Cutting planes from counting electrons and coupling spins: 6 electrons in 6 orbitals of BAs at 2.60 Å

BAs, with its nuclei 2.60 Å apart along z. We keep 6 electrons in 6 localized ROHF/def2-SVP orbitals of the triplet, and freeze the other 32. Filled in the mean field: 1 = s(B), 2 = px(As). Half filled: 3 = py(As), 4 = σ(B–As). Empty: 5 = px(B), 6 = σ*(B–As).

H = Σ h_pq E_pq + ½ Σ (pq|rs)(E_pq E_rs − δ_qr E_ps), where E_pq = a_p†a_q + b_p†b_q, and a and b annihilate up and down electrons. Our bounds are for this finite model, defined by these rounded integrals, with h_pq = h_qp, (pq|rs) = (qp|rs) = (rs|pq) and all others zero. All energies are in millihartree.
h11 = −1982, h22 = −1606, h33 = −1604, h44 = −1748, h55 = −1682, h66 = −1611, h14 = −106, h16 = −89, h25 = −48, h46 = −23
(11|11) = 446, (11|22) = 224, (11|33) = 213, (11|44) = 377, (11|55) = 424, (11|66) = 321, (22|22) = 347, (22|33) = 320, (22|44) = 244, (22|55) = 226, (22|66) = 299, (33|33) = 372, (33|44) = 240, (33|55) = 207, (33|66) = 302, (44|44) = 361, (44|55) = 353, (44|66) = 319, (55|55) = 440, (55|66) = 301, (66|66) = 355
(12|12) = 11, (13|13) = 6, (14|14) = 81, (15|15) = 81, (16|16) = 45, (23|23) = 19, (24|24) = 9, (25|25) = 39, (26|26) = 15, (34|34) = 9, (35|35) = 3, (36|36) = 16, (45|45) = 19, (46|46) = 87, (56|56) = 15
(11|14) = −14, (11|16) = 62, (11|25) = 64, (11|46) = 97, (22|14) = 46, (22|16) = −5, (22|25) = −45, (22|46) = −51, (33|14) = 49, (33|16) = −9, (33|25) = −42, (33|46) = −60, (44|14) = −16, (44|16) = 23, (44|25) = 32, (44|46) = 60, (55|14) = −27, (55|16) = 55, (55|25) = 65, (55|46) = 87, (66|14) = 43, (66|16) = 24, (66|25) = −4, (66|46) = −5
(12|15) = 26, (12|24) = 5, (12|26) = −3, (12|45) = −4, (12|56) = 9, (13|34) = 5, (13|36) = −4, (14|16) = 26, (14|25) = −19, (14|46) = −37, (15|26) = 4, (15|45) = −16, (15|56) = 20, (16|25) = 22, (16|46) = 32, (23|35) = −6, (24|26) = −8, (24|45) = 3, (24|56) = 6, (25|46) = 46, (26|45) = 3, (26|56) = −2, (34|36) = −8, (45|56) = 6

How far can a lower bound on the energy E of the lowest triplet be raised by linear inequalities that can be derived by hand, with no new matrix conditions? The variational 2-RDM (two-electron reduced density matrix) lower bound, or bootstrap, is a semidefinite program. Its unknowns are the one- and two-body moments (expectation values), and it minimizes ⟨H⟩ under conditions that the true state meets. The moments that it finds, the minimizer, need not be those of any state. They can be taken real, and averaged over spin rotations and the changes of orbitals' signs that leave H unchanged. For an open shell, averaging over rotations makes the program smaller but the bound weaker. We start with the sum rules ⟨N⟩ = 6, ⟨E_pq N⟩ = 6⟨E_pq⟩ and ⟨S²⟩ = 2, and with ⟨O†O⟩ ≥ 0 for every O that removes two electrons (the P condition), adds two (Q) or moves one (G). At each step we try several further conditions, and keep the cheapest that gains at least two thirds as much as the best.

For orbital 1, say, α1 = a1†a1, β1 = b1†b1, α1′ = 1 − α1, n1 = E11, m1 = 2 − n1, q1 = n1 − 1, S1 is its spin, and s1 and d1 project on single and double occupation. A configuration lists the number of electrons in each orbital. The upper bound comes from a trial state, here the lowest triplet eigenvector, at −6520.017. Its main configurations, with their weights rounded down, are 211200 77.1%, 211101 15.6%, 011220 1.6%, 211002 1.5%, 201210 1.1%, 111120 0.66%. Numbers are computed in floating point unless they are called proved. Proved bounds are rounded outwards. Unproved energies and gains can be off by 1 in their last digit, as we round them so that they add up. Working uses the printed numbers, an expectation value given without working uses the unrounded moments, and a 0 may be a small number rounded.

Step 1. P, Q and G give −6542.902, which leaves a gap of 22.885. We show a few of the moments, rounded, in units of 10⁻³. We mostly pick ones that differ a lot from the trial state's, or that a test below depends on.
moment | meaning | trial state | minimizer
q2 | excess electrons in px(As) | −13 | 240
q4 | excess electrons in σ(B–As) | 785 | 424
s4 | σ(B–As) singly occupied | 171 | 490
m1n6 | holes in s(B) times electrons in σ*(B–As) | 28 | 168
S2·S5 | spin correlation of px(As) and px(B) | 0 | −97
S4·S5 | spin correlation of σ(B–As) and px(B) | −1 | 45
E52E64 | electrons from px(As) to px(B) and from σ(B–As) to σ*(B–As) | −60 | −301
Against the trial state, the minimizer changes the terms of H that move no electrons by +26.29. Among the others, it saves most on moving two electrons from px(As) and σ(B–As) to px(B) and σ*(B–As) (−21.54), then an electron from s(B) to σ*(B–As) (−8.96), then an electron from s(B) to σ(B–As) (−8.64).

To find the numbered tests, we scan thousands of simple inequalities at the minimizer, and pick a few that it breaks, favouring short ones with a large estimated gain. For contrast, we sometimes add one that it meets.

(1) W = S2·S5 − 3 S4·S5 vanishes unless px(B) has an unpaired electron. If only orbital 2 has one too, W ≥ −¾, and if only 4 has, W ≥ −¾. If both have, W is −½ in the quartet and ½ ± ½√13 in the doublets. So, rounding down, W ≥ −(11/8) s5.
⟨(11/8) s5 + S2·S5 − 3 S4·S5⟩ = (11/8)(112) + (−97) − 3(45) = −78, which is impossible. The trial state gives 31. Mixing in 78/109 ≈ 72% of the trial state would repair it, so alone it can close at most that much of the gap.

(2) X = α4 + β4 + α6 + β6 − β1′ − 1 takes integer values, so X(X − 1) ≥ 0.
⟨½X(X − 1)⟩ = ⟨1 + 2 β1′ − α4 − β4 − α6 − β6 − β1′α4 − β1′β4 − β1′α6 − β1′β6 + α4β4 + α4α6 + β4α6 + α4β6 + β4β6 + α6β6⟩ = 1000 + 2(69) − 712 − 712 − 114 − 114 − 38 − 40 − 37 − 47 + 467 + 4 + 60 + 60 + 4 + 39 = −42, which is impossible. The trial state gives 10.3. So alone it can close at most 42/52.3 ≈ 80% of the gap.

(3) X = q4 + n6, the electrons in σ(B–As) and σ*(B–As) less 1, takes integer values, so X² ≥ X.
⟨X⟩ = ⟨q4 + n6⟩ = 424 + 229 = 653
⟨X²⟩ = ⟨1 + n6 − s4 + 2 d6 + 2 q4n6⟩ = 1000 + 229 − 490 + 2(39) + 2(−100) = 617
⟨½X(X − 1)⟩ = ½(617) − ½(653) = −18, which is impossible. The trial state gives 13.6. So alone it can close at most 18/31.6 ≈ 57% of the gap.

(4) Let F be the part of H on py(As) and σ*(B–As), with the mean field of electrons outside (2 in orbital 1, 1 in orbital 2, 1 in orbital 4), which makes h33 = −638, h66 = −447 and h36 = 0.
Diagonalizing it for each number of electrons and spin that can occur there, and rounding down to eighths, shows that F is at least: (0, 0) 0, (1, ½) −638, (2, 0) −904.75, (2, 1) −799, (3, ½) −763, (4, 0) −267.
With X = n3 + n6 − 1 and T = S3 + S6, it follows that F ≥ L = −704 − 479 X + 208 X² + 88 T². This is a subsystem constraint.
As plain numbers, the minimizer has ⟨F⟩ = −661.48, ⟨X⟩ = 0.236, ⟨X²⟩ = 0.3232 and ⟨T²⟩ = 0.9655, so ⟨F − L⟩ = −661.48 + 704 + 479(0.236) − 208(0.3232) − 88(0.9655) ≈ 3.37, so it holds. The trial state gives 6.3.

A condition's cost is its number of Lagrange multipliers: one for an equation or inequality, and r(r + 1)/2 for each spin block with r rows, which makes 2034 for P, Q and G. Its gain is the rise in the bound when we add it and solve again.
condition | cost | gain
(1) alone | 1 | 0.564
(2) alone | 1 | 0.954
(3) alone | 1 | 0.250
(3) for every choice of orbitals | 15 | 0.328
(2) for every choice of orbitals | 60 | 1.324
(1) for every choice of orbitals | 120 | 0.884
We keep (2) alone, and the gap falls to 21.931.

Step 2.
moment | meaning | trial state | minimizer
q4 | excess electrons in σ(B–As) | 785 | 451
q3n5 | excess electrons in py(As) times electrons in px(B) | 0 | 47
S2·S5 | spin correlation of px(As) and px(B) | 0 | −98
S3·S6 | spin correlation of py(As) and σ*(B–As) | 31 | 52
E52E64 | electrons from px(As) to px(B) and from σ(B–As) to σ*(B–As) | −60 | −281

(5) An orbital that is empty or doubly occupied acts as a spin ½ (Anderson's pseudospin), which adding a pair flips. W = ¼[(n3 − 1)(n5 − 1) − (E35² + E53²)] is a product of the pseudospins of py(As) and px(B). It is ¼ or −¾ if neither is singly occupied, and otherwise 0. So W ≤ ¼(1 − s3).
⟨¼(1 − s3) − W⟩ = ⟨¼ + ¼ q3 − ¼ s3 − ¼ q3n5 + ½ E53²⟩ = 250 + ¼(3) − ¼(990) − ¼(47) + ½(−3) = −10, which is impossible. The trial state gives 0.

(6) W = S2·S5 − S4·S5 vanishes unless px(B) has an unpaired electron. If only orbital 2 has one too, W ≥ −¾, and if only 4 has, W ≥ −¼. If both have, W is 0 in the quartet and ±½√3 in the doublets. So, rounding down, W ≥ −⅞ s5.
⟨⅞ s5 + S2·S5 − S4·S5⟩ = ⅞(114) + (−98) − 44 ≈ −42, which is impossible. The trial state gives 19.2. So alone it can close at most 42/61.2 ≈ 69% of the gap.

(7) The spin of py(As) can couple to σ*(B–As) only while that holds one electron, and S3·S6 is −¾ in a singlet and ¼ in a triplet. So S3·S6 ≤ ¼ s6.
⟨¼ s6 − S3·S6⟩ = ¼(151) − 52 = −14.25, which is impossible. The trial state gives 9.8. So alone it can close at most 14.25/24.05 ≈ 59% of the gap.

condition | cost | gain
(5) alone | 1 | 0.187
(6) alone | 1 | 0.328
(7) alone | 1 | 0.215
(1) alone | 1 | 0.538
(5) for every choice of orbitals | 30 | 0.187
(7) for every choice of orbitals | 30 | 0.920
(6) for every choice of orbitals | 120 | 0.515
(1) for every choice of orbitals | 120 | 0.917
We keep (7) for every choice of orbitals, and the gap falls to 21.011.

Step 3.
moment | meaning | trial state | minimizer
q2 | excess electrons in px(As) | −13 | 223
q4 | excess electrons in σ(B–As) | 785 | 432
q2n5 | excess electrons in px(As) times electrons in px(B) | −13 | −87
q3n5 | excess electrons in py(As) times electrons in px(B) | 0 | 60
E52E64 | electrons from px(As) to px(B) and from σ(B–As) to σ*(B–As) | −60 | −289

(8) X = α2 + β2 + α5 − 1 takes integer values, so X(X − 1) ≥ 0.
⟨½X(X − 1)⟩ = ⟨1 − α2 − β2 − α5 + α2β2 + α2α5 + β2α5⟩ = 1000 − 611 − 611 − 122 + 238 + 6 + 72 = −28, which is impossible. The trial state gives 10.7. So alone it can close at most 28/38.7 ≈ 72% of the gap.

(9) W = ¼[(n3 − 1)(n5 − 1) + (E35² + E53²)] is a product of the pseudospins of py(As) and px(B). It is ¼ or −¾ if neither is singly occupied, and otherwise 0. So W ≤ ¼(1 − s3).
⟨¼(1 − s3) − W⟩ = ⟨¼ + ¼ q3 − ¼ s3 − ¼ q3n5 − ½ E53²⟩ = 250 + ¼(10) − ¼(984) − ¼(60) − ½(−3) = −7, which is impossible. The trial state gives 0.

condition | cost | gain
(8) alone | 1 | 0.292
(9) alone | 1 | 0.084
(1) alone | 1 | 0.081
(8) and (9) | 2 | 0.297
(8) for every choice of orbitals | 30 | 0.394
(9) for every choice of orbitals | 30 | 0.097
(1) for every choice of orbitals | 120 | 0.133
We keep (8) alone, and the gap falls to 20.719.

Step 4.
moment | meaning | trial state | minimizer
q4 | excess electrons in σ(B–As) | 785 | 441
s2 | px(As) singly occupied | 979 | 735
s3 | py(As) singly occupied | 1000 | 991
q2q3 | excess electrons in px(As) times excess electrons in py(As) | 0 | −27
E52E64 | electrons from px(As) to px(B) and from σ(B–As) to σ*(B–As) | −60 | −277
Against the trial state, the minimizer changes the terms of H that move no electrons by +26.75. Among the others, it saves most on moving two electrons from px(As) and σ(B–As) to px(B) and σ*(B–As) (−19.36), then an electron from s(B) to σ*(B–As) (−9.46), then an electron from s(B) to σ(B–As) (−8.65).

(10) X = β2 + α3 + β3 − 1 takes integer values, so X(X − 1) ≥ 0.
⟨½X(X − 1)⟩ = ⟨1 − β2 − α3 − β3 + β2α3 + β2β3 + α3β3⟩ = 1000 − 612 − 503 − 503 + 239 + 362 + 7 = −10, which is impossible. The trial state gives 0.

A triangle inequality says that the probabilities of an occupation pattern on three spin orbitals and of its opposite have a nonnegative sum.
condition | cost | gain
(10) alone | 1 | 0.096
(10) for every choice of orbitals | 30 | 0.102
(9) for every choice of orbitals | 30 | 0.005
(1) for every choice of orbitals | 120 | 0.096
all triangle inequalities | 440 | 0.417
We keep all triangle inequalities, and the gap falls to 20.302.

One more scan finds no promising inequality that differs much from the earlier tests, so we stop.

Erdahl's T1 condition is ⟨O†O + OO†⟩ ≥ 0 for any sum O of products of three annihilators. The three-body terms cancel. T2 is like T1, but for products of a creator followed by two annihilators. T2′ extends T2 by letting each of its two squares add its own single annihilators, on any of the same orbitals, to O.
These four additions cost 472, and close 11% of the gap. Leaving out each addition in turn would lose 0.170, 0.832, 0.000 and 0.417. So (8) could now be dropped. For comparison, P, Q and G would leave 7.036 with all of T1 at a cost of 2695, or 1.778 with all of T2′ at a cost of 30201. On top of all of T2′, our inequalities would add next to nothing.

For the member of the multiplet with Sz = S, which S₊ annihilates, instead of the average over rotations, P, Q and G alone would cost 5772 and leave an energy gap of 10.184.

For the conditions that we kept, the Lagrange multipliers write H as a constant plus terms with nonnegative expectation values (a sum-of-squares certificate, too long to print). Rounding them and the trial state, checking in exact arithmetic and rounding the result outwards proves −6540.320 ≤ E ≤ −6520.016.
Evaluating the certificate in the trial state shows where the remaining gap is, rounded so as to add up: 2.166 in P, 4.629 in Q, 11.755 in G, 0.241 in (2), 0.799 in (7) for every choice of orbitals, 0.047 in (8) and 0.665 in all triangle inequalities.